Deep tunnelling of CD₃ in methyl nitrate

The CD₃ group of methyl nitrate (SMILES CO[N+](=O)[O-]), with the dihedral O–N–O–C near 0°, turns about its C–O bond. In cm⁻¹, on 2π-periodic functions,

H = −2.95 d²/dφ² + V, V = 803(1 − cos 3φ)/2 + 31(1 − cos 6φ)/2.

V was fitted to MP2/def2-TZVPP energies along a relaxed scan, and F = 2.95 comes from the reduced moment of inertia; the rounded numbers define H.

The ground state, of energy E₀, has period 2π/3. The lowest level whose state gains a phase exp(2πi/3) over that angle lies higher by δ. Bound δ without subtracting two energies. All claims are about this model, not about experiment.

Bounds on E₀, δ and the integrals M and R are rounded outwards (lower ones down, upper ones up), but the tabulated q± and ψ± to the nearest. Ratios, percentages and bounds on δ come from the printed numbers.

Put θ = 3φ, let ψ be the ground state, and write M = ∫ψ² dθ and R = ∫ψ⁻² dθ over one period. Write the other state as fψ, with f(θ + 2π) = exp(2πi/3)f(θ). Then δ = min 26.55∫ψ²|f′|²/∫ψ²|f|². Over any period f changes by √3|f|, so by Cauchy–Schwarz 3|f|² ≤ R∫ψ²|f′|², and δ ≥ 79.65/(MR). Since 4·31 < 803, V rises all the way from θ = 0 to π, and ψ falls. Now try f = 1 + (exp(2πi/3) − 1)t, with t(θ) = R⁻¹∫₀^θ ψ⁻². It has |f|² = 1 − 3t(1 − t), and ψ²t ≤ θ/R up to π, so ∫ψ²|f|² ≥ M − 3π²/R and δ ≤ 79.65/(MR − 3π²).

A rough E₀ is enough. With c = cos θ, exp(2.8c) has local energy 224.348 − 327.16c + 177.152c² ≥ 73.3, which is Barta's lower bound. The state cos^10(θ/2) has ⟨c⟩ = 10/11 and energy 26.55·10²/76 + 803/22 + 31·21/(11·12) ≈ 34.93 + 36.50 + 4.93. So 73.3 ≤ E₀ ≤ 76.4.

Start at the barrier top with ψ = 1, ψ′ = 0, and follow ψ″ = qψ, q = (V − E₀)/26.55, into the well. By Sturm's comparison a larger q makes ψ larger. On 8 steps of 22.5°, use q₊ = (max V − 73.3)/26.55 or q₋ = (min V − 76.4)/26.55, with values of ψ± at each step's end:

θ | V | q₋ | q₊ | ψ₋ | ψ₊
180° to 157.5° | 803.0 to 777.0 | 26.39 | 27.48 | 3.83 | 3.98
157.5° to 135° | 777.0 to 700.9 | 23.52 | 26.50 | 26.0 | 29.9
135° to 112.5° | 700.9 to 581.6 | 19.03 | 23.64 | 152 | 207
112.5° to 90° | 581.6 to 432.5 | 13.41 | 19.15 | 699 | 1220
90° to 67.5° | 432.5 to 274.3 | 7.454 | 13.53 | 2360 | 5640
67.5° to 45° | 274.3 to 133.1 | 2.135 | 7.571 | 5530 | 19200
45° to 22.5° | 133.1 to 35.1 | −1.555 | 2.252 | 8610 | 45300
22.5° to 0° | 35.1 to 0.0 | −2.878 | −1.439 | held | 71500

The first entries are cosh(5.137π/8) and cosh(5.243π/8). ψ₋ is held constant from the step on which it would turn down, since the true ψ keeps rising. Integrating exactly, M ≤ 2∫ψ₊² ≤ 3.77×10⁹ and R ≤ 2∫ψ₋⁻² ≤ 0.3898, which already proves δ ≥ 5.42×10⁻⁸ cm⁻¹. The table refines the steps, and its starred rows use 76.093 ≤ E₀ ≤ 76.095, from 13 plane waves and a Schur complement.

steps | M | R | δ | upper/lower | time
8 | [1.13×10⁸, 3.77×10⁹] | [0.3816, 0.3898] | [5.42×10⁻⁸, 1.85×10⁻⁶] | 34 | 1 ms
20 | [3.48×10⁸, 1.48×10⁹] | [0.3818, 0.3844] | [1.40×10⁻⁷, 6.00×10⁻⁷] | 4.3 | 2 ms
100 | [6.05×10⁸, 8.71×10⁸] | [0.3821, 0.3833] | [2.38×10⁻⁷, 3.45×10⁻⁷] | 1.45 | 8 ms
500 | [6.75×10⁸, 7.83×10⁸] | [0.38229, 0.38317] | [2.65×10⁻⁷, 3.09×10⁻⁷] | 1.17 | 40 ms
2500 | [6.89×10⁸, 7.66×10⁸] | [0.38231, 0.38315] | [2.71×10⁻⁷, 3.03×10⁻⁷] | 1.12 | 200 ms
2500* | [6.963×10⁸, 7.040×10⁸] | [0.383053, 0.383066] | [2.953×10⁻⁷, 2.987×10⁻⁷] | 1.012 | 200 ms
20000* | [6.9962×10⁸, 7.0062×10⁸] | [0.3830583, 0.3830603] | [2.9678×10⁻⁷, 2.9721×10⁻⁷] | 1.0014 | 1.4 s

At 2500 steps the rough E₀ accounts for 89% of ln(upper/lower). In the end E₀ is known to 0.002 cm⁻¹ and δ to 4.3×10⁻¹⁰, or 0.14% of itself; subtraction would need both levels to 12 digits (uncertified, it gives 2.9699×10⁻⁷). Half a tunnelling period of the CD₃ group in methyl nitrate is about 5.6×10⁻⁵ s. Mathieu's deep-well formula 159.3·√(2/π)·s^(3/4)·exp(−4√s), with s = 803/26.55 ≈ 30.2448 and the term 31(1 − cos 6φ)/2 ignored, gives 4.58×10⁻⁷, or 1.54 times the lower bound.

Gaps and ratios use the printed bounds unless stated. Intermediate decimals and uncertified values are each rounded from full precision. The final bounds are the row with 20000 steps, and the worked staircase is the first row.